Two bosons in a one-dimensional trap with a point barrier

Two identical bosons A of mass 1 move on a continuous line, each in a harmonic trap with ħ = ω = 1, at whose centre sits a fixed point barrier B. Pairs repel by gδ(x − x′), with g(AA) = 10 and g(AB) = 5. E is the lowest level of odd parity.

Bounds are rounded outwards (lower ones down, upper ones up). Gaps come from the printed numbers.

In mass-scaled coordinates this is a plane oscillator, where a pair of reduced mass μ makes a δ line of strength γ = g√μ: 10√(1/2) = 7.0711 for AA and 5√1 = 5.0000 for AB. Each ordering fills a wedge of angle φ, with cos²φ = (1/2) × 1/1² = 1/2 (45.00°) for AAB and φ = 90° for ABA. Free levels are 2, 4, 4, 6, 6, 6, 8, 8, …, and hard cores on all three pairs give 1 + 180°/45.00° in AAB, so 2 ≤ E ≤ 5.

In the free state with (1, 0) quanta along and across AA, √π V = 7.0711 + 2 × 5.0000 × 1/2 ≈ 12.071, so first order estimates 2 + 12.071/√π = 8.810, beyond even the hard-core value.

Weinstein weakens each line by letting it act on only n Hermite modes. With G their free resolvent, each negative eigenvalue of 1/γ + G(ε) is a level lifted above ε. Take ε = 3.58 and the mode x exp(−x²/2), which leaves 2.08 for the motion across. On one line G = Γ(−0.79)/2Γ(−0.29) = 0.62397. Between lines whose directions differ by θ, √π G = Σⱼ C(2j, j) 4⁻ʲ cos²ʲ⁻¹θ (cos²θ − 2j sin²θ)/(2j + 2 − ε):
AA and AB, θ = 45.00°: √(1/2) × [−1/1.58 − (1/4)/0.42 − (9/32)/2.42 − (25/128)/4.42 − (245/2048)/6.42 + …], so the whole series gives G = −0.56744
AB and the other AB, θ = 180° − 90.00°: G = 0 at a right angle.
On AA and the normalized sum of the AB modes (whose coupling to AA gains √2), 1/γ + G = [[0.14142 + 0.62397, −0.80248], [−0.80248, 0.20000 + 0.62397 + 0]], with eigenvalues −0.0083 and 1.60. Of one free level under 3.58, none can stay, so E ≥ 3.58. At 3.63, [[0.870, −0.839], [−0.839, 0.929]] lifts zero of one, too few.

Rayleigh–Ritz with polynomials in each wedge's polar coordinates gives upper bounds. Gaps are relative to the shift from 2, about 2.27.
n | trial functions | lower | upper | gap | time
1 | hard cores | 3.58 | 5.00 | 63% | 70 ms
2 | 12 | 4.25 | 4.39 | 6.2% | 80 ms
4 | 40 | 4.26675 | 4.26737 | 0.027% | 90 ms
8 | 84 | 4.267286 | 4.267342 | 0.0025% | 0.12 s
16 | 180 | 4.2673345 | 4.2673413 | 0.00030% | 0.24 s
32 | 288 | 4.2673402 | 4.2673413 | 4.8×10⁻⁵% | 0.52 s
So 4.2673402 ≤ E ≤ 4.2673413. Eight modes give 2.796 without AA (whose trial ⟨V⟩ is 0.249) and 2.850 without AB (whose trial ⟨V⟩ is 0.369).

The same methods enclose the other low levels of this symmetry.
level | free | bounds (lower at n = 8) | all cores hard
second | 4 | [4.869308, 4.869309] | 1 + 360°/90.00° ≈ 5.000 in ABA
third | 4 | [6.17046, 6.17079] | 3 + 180°/45.00° ≈ 7.000 in AAB
fourth | 6 | [6.849575, 6.849576] | 3 + 360°/90.00° ≈ 7.000 in ABA
fifth | 6 | [8.035359, 8.035372] | 5 + 180°/45.00° ≈ 9.000 in AAB
sixth | 6 | [8.0883, 8.0896] | 1 + 360°/45.00° ≈ 9.000 in AAB

Scaling all couplings:
g(AA), g(AB) | lower at n = 16 | upper
1, 0.5 | 2.5839914 | 2.5839935
5, 2.5 | 3.758421 | 3.758433
20, 10 | 4.6066415 | 4.6066438
100, 50 | 4.9179306 | 4.9179308